Li₃H⁹⁺ as an irregular planar cluster: a lower bound from the local energy of a combination of Slater functions

An electron moves around these fixed nuclei, with positions (x, y, z) in bohr:
  1: charge 1 at (0, 0.9, 0)
  2: charge 3 at (0, −0.7, 0)
  3: charge 3 at (1.4, 0.3, 0)
  4: charge 3 at (−1.3, 0.3, 0)
E is the ground-state energy. In atomic units, without the constant repulsion between the nuclei, H = −∇²/2 + V, where V is the sum over the nuclei of −(charge)/(distance from the nucleus). Write Δ for ∇².
A variational calculation with many Gaussians gives E ≈ −8.868 (computed). The task is to prove a lower bound without a basis set.

Terms that are alike share a coefficient, and are written as sums:
  Σ is over all the nuclei
  Σ_B is over nucleus 2
  Σ_C is over nucleus 3
  Σ_K is over the pair (1, 4), 1.4 apart
  Σ_L is over the pair (1, 3), 1.5 apart
  Σ_M is over the pair (1, 2), 1.6 apart
  Σ_N is over the pair (2, 4), 1.6 apart
  Σ_O is over the pair (2, 3), 1.7 apart
  Σ_T is over the triple (1, 2, 4)
Inside a sum, a, b and d are the electron's distances from the first, second and third nucleus. So |∇a| = 1 and Δa = 2/a, and c = ∇a·∇b is the cosine of the angle between the directions to the two nuclei. Also r² = x² + y² + z².

For a positive function P, which may have cusps but no kink across a surface, the local energy of φ = P is
  W = Hφ/φ = V − ΔP/(2P).
For any state ψ, integration by parts gives ⟨ψ|H − W|ψ⟩ = ∫|∇ψ − ψ∇φ/φ|²/2 ≥ 0, so E ≥ inf W (Barta's inequality). If P is a linear combination of fixed functions, W ≥ a given bound is one linear constraint on the coefficients for each point, so the best bound comes from linear programs, and needs no integrals. Only a few constraints are active. Adding a multiple of f to P changes W at the rate ((V − W)f − Δf/2)/P. The sum of these rates, weighted by the active constraints' Lagrange multipliers, is the rate at which the best bound starts to change, so it gives the coefficient's sign. The exception is an f that outgrows P far away, as a negative coefficient would then make P negative. Limits are for ε → 0⁺. Where W diverges, the constraint is that its leading coefficient is not negative, and the rates are those of that coefficient. The rates use the printed coefficients. Multipliers and optimized values are only computed. The multipliers add up to 1, apart from those where W diverges, and negligible ones are left out. “Proved” means that P > 0 and W ≥ the bound were verified for all configurations by interval arithmetic on boxes, with 1/r as a coordinate far away, and with each pole bounded through its coefficient. Proved bounds are rounded down, and the gaps and their percentages come from the bounds and E as printed.

Far away, W tends to −k²/2 if P falls off as exp(−kr), so the bound can only approach E if k ≤ √(−2E) ≈ 4.21. Start with equal orbitals on all the nuclei, P = Σ(exp(−4a)). At a nucleus, W has a pole with coefficient 4/P minus the charge. For one nucleus of each kind:
  nucleus 1: P ≈ 1.007, coefficient 2.972
  nucleus 2: P ≈ 1.004, coefficient 0.984
  nucleus 3: P ≈ 1.003, coefficient 0.988
  nucleus 4: P ≈ 1.005, coefficient 0.980
No pole is negative, and E ≥ −13.1 is proved, which leaves a gap of 4.2 to the computed E. W is lowest at (−0.45, 0.01, 0), 0.84 from nucleus 2, which is constraint (1).

Each new term comes from a scan of simple ones, with exponents and constants sized from the variational calculation. Every candidate in turn is added, with all the coefficients roughly optimized, and is set aside if that fails or makes them very large. One of the rest is picked by how close its bound comes to the computed E, with a penalty for a long formula. The other candidates shown are sampled afterwards, favouring those that gain, but leaving out any that beat it or nearly tie. Pairs of the candidates shown are tried too, though some may be skipped. A pair is kept only if it looks clearly better than those tried that include the term picked and have no tiny coefficient. These tries are reported only when they are adopted.

Round 1. About 190 candidates are tried for a term βf, including these:
  f = Σ_T(abd exp(−1.4a − 1.4b − 1.4d)).
  f = Σ_N((a + b) exp(−2a − 2b)), Δf = Σ_N((2/a + 2/b − 16 − 4a/b − 4b/a + 8a + 8b − 8c + 8ac + 8bc) exp(−2a − 2b)). It outgrows P far away, so β ≥ 0.
  f = Σ_N(exp(−4b)/(0.5 + a)), Δf = Σ_N((−8/(b(0.5 + a)) + 16/(0.5 + a) − 2/(a(0.5 + a)²) + 8c/(0.5 + a)² + 2/(0.5 + a)³) exp(−4b)).
  f = Σ_O(exp(−3a − 3b)), Δf = Σ_O((−6/a − 6/b + 18 + 18c) exp(−3a − 3b)).
  f = Σ_N(exp(−0.8a − 3.2b)), Δf = Σ_N((−1.6/a − 6.4/b + 0.64(17 + 8c)) exp(−0.8a − 3.2b)).
  f = Σ_M((a + b)² exp(−2a − 2b)), Δf = Σ_M((4(a + b)/a − 4(a + b)²/a + 4(a + b)/b − 4(a + b)²/b + 4(1 + c) − 16(1 + c)(a + b) + 8(1 + c)(a + b)²) exp(−2a − 2b)). It outgrows P far away, so β ≥ 0.
  f = Σ_B(a² exp(−4a)), Δf = Σ_B((6 − 24a + 16a²) exp(−4a)). It outgrows P far away, so β ≥ 0.
With all the coefficients optimized again:
  f | rate at (1) | best β | bound
  Σ_T(abd exp(−1.4a − 1.4b − 1.4d)) | 1.3 | 5.8 | −11.2
  Σ_N((a + b) exp(−2a − 2b)) | 4.3 | 9.9 | −12.0
  Σ_N(exp(−4b)/(0.5 + a)) | 0.67 | 0.16 | −13.0
  Σ_O(exp(−3a − 3b)) | −0.014 | no gain (meaning under about 1% of what is left to gain)
  Σ_N(exp(−0.8a − 3.2b)) | 1.6 | 0.060 | −13.0
  Σ_M((a + b)² exp(−2a − 2b)) | 5.7 | 2.1 | −10.8
  Σ_B(a² exp(−4a)) | 1.7 | 3.1 | −11.6
Keep Σ_M((a + b)² exp(−2a − 2b)), so that P = Σ(exp(−4a)) + β Σ_M((a + b)² exp(−2a − 2b)).
With β = 2, E ≥ −10.77 is proved, which leaves a gap of 1.9.
At the optimum, the active constraint is:
  (1) (−0.896, 0.16, 0), 0.43 from nucleus 4: multiplier 1

Round 2. About 190 candidates are tried for a term γf, including these:
  f = Σ_L(a exp(−4b)), Δf = Σ_L((2/a − 8a/b + 16a − 8c) exp(−4b)).
  f = Σ_M(exp(−3.2a − 0.8b)), Δf = Σ_M((−6.4/a − 1.6/b + 0.64(17 + 8c)) exp(−3.2a − 0.8b)).
  f = Σ_C(a exp(−6a)), Δf = Σ_C((2/a − 24 + 36a) exp(−6a)).
  f = Σ_K(exp(−4a)/(1 + b)), Δf = Σ_K((−8/(a(1 + b)) + 16/(1 + b) − 2/(b(1 + b)²) + 8c/(1 + b)² + 2/(1 + b)³) exp(−4a)).
With all the coefficients optimized again:
  f | rate at (1) | best γ | bound
  Σ_L(a exp(−4b)) | −0.0020 | no gain
  Σ_M(exp(−3.2a − 0.8b)) | −0.098 | −2.1 | −10.58
  Σ_C(a exp(−6a)) | −0.00011 | no gain
  Σ_K(exp(−4a)/(1 + b)) | −0.064 | −2.2 | −10.62
Keep Σ_M(exp(−3.2a − 0.8b)), so that P = Σ(exp(−4a)) + β Σ_M((a + b)² exp(−2a − 2b)) + γ Σ_M(exp(−3.2a − 0.8b)).
With γ = −2 and β = 2.4, E ≥ −10.59 is proved, which leaves a gap of 1.7.
At the optimum, the active constraints are:
  (1) (−0.93, 0.09, 0), 0.43 from nucleus 4: multiplier 0.97
  (2) (−0.01, 0.51, 0), 0.39 from nucleus 1: multiplier 0.03
One more step was tried here, but is left out, as it gained little or was not proved.

Round 3. So far k = 4. Try other values in P = Σ(exp(−ka)) + β Σ_M((a + b)² exp(−0.5ka − 0.5kb)) + γ Σ_M(exp(−0.8ka − 0.2kb)), optimizing the coefficients for each:
  k = 3: −60.08
  k = 3.3: −10.41
  k = 3.6: −10.48
  k = 3.9: −10.48
  k = 4: −10.58
  k = 4.2: −10.81
Keep k = 3.3, so that P = Σ(exp(−3.3a)) + β Σ_M((a + b)² exp(−1.65a − 1.65b)) + γ Σ_M(exp(−2.64a − 0.66b)).
With γ = 1 and β = 0.4, E ≥ −10.43 is proved, which leaves a gap of 1.6.
At the optimum, the active constraints are:
  (1) (−0.05, −0.29, 0), 0.41 from nucleus 2: multiplier 0.81
  (2) (−0.73, 0.01, 0), 0.64 from nucleus 4: multiplier 0.19

Round 4. About 190 candidates are tried for a term δf, including these:
  f = Σ_M(a exp(−3.3b)), Δf = Σ_M((2/a − 6.6a/b + 10.89a − 6.6c) exp(−3.3b)).
  f = Σ_L((a − b)² exp(−1.65a − 1.65b)), Δf = Σ_L((4(a − b)/a − 3.3(a − b)²/a − 4(a − b)/b − 3.3(a − b)²/b + 4(1 − c) + 5.445(1 + c)(a − b)²) exp(−1.65a − 1.65b)).
  f = Σ_K(exp(−1.65a − 1.65b)), Δf = Σ_K((−3.3/a − 3.3/b + 5.445(1 + c)) exp(−1.65a − 1.65b)).
  f = Σ_N(exp(−3.3a)/(0.5 + b)), Δf = Σ_N((−6.6/(a(0.5 + b)) + 10.89/(0.5 + b) − 2/(b(0.5 + b)²) + 6.6c/(0.5 + b)² + 2/(0.5 + b)³) exp(−3.3a)).
With all the coefficients optimized again:
  f | rates at (1), (2) | weighted sum | best δ | bound
  Σ_M(a exp(−3.3b)) | −2.0, −0.43 | −1.7 | −0.10 | −10.26
  Σ_L((a − b)² exp(−1.65a − 1.65b)) | −0.039, −0.030 | −0.037 | −1.3 | −10.36
  Σ_K(exp(−1.65a − 1.65b)) | −0.107, 0.478 | 0.0042 | no gain
  Σ_N(exp(−3.3a)/(0.5 + b)) | 0.62, 0.19 | 0.54 | 2.0 | −10.10
Keep Σ_N(exp(−3.3a)/(0.5 + b)), so that P = Σ(exp(−3.3a)) + β Σ_M((a + b)² exp(−1.65a − 1.65b)) + γ Σ_M(exp(−2.64a − 0.66b)) + δ Σ_N(exp(−3.3a)/(0.5 + b)).
With δ = 2, γ = −0.9 and β = 1.1, E ≥ −10.11 is proved, which leaves a gap of 1.2.

So far, P = Σ(exp(−3.3a)) + 1.1 Σ_M((a + b)² exp(−1.65a − 1.65b)) − 0.9 Σ_M(exp(−2.64a − 0.66b)) + 2 Σ_N(exp(−3.3a)/(0.5 + b))
gives E ≥ −10.11. The gap is 14% of the binding energy, −E.

The search went further. Those steps are left out, as each gained little or was not proved, but they did lead to a better bound. The best one proved is E ≥ −9.99, which leaves a gap of 1.1, and comes from
  P = Σ(exp(−3.3a)) + 1.22 Σ_M((a + b)² exp(−1.65a − 1.65b)) − 3 Σ_M(exp(−2.64a − 0.66b)) + 2 Σ_N(exp(−3.3a)/(0.5 + b)) + 5 Σ_M(exp(−3.3a − 1.65b)).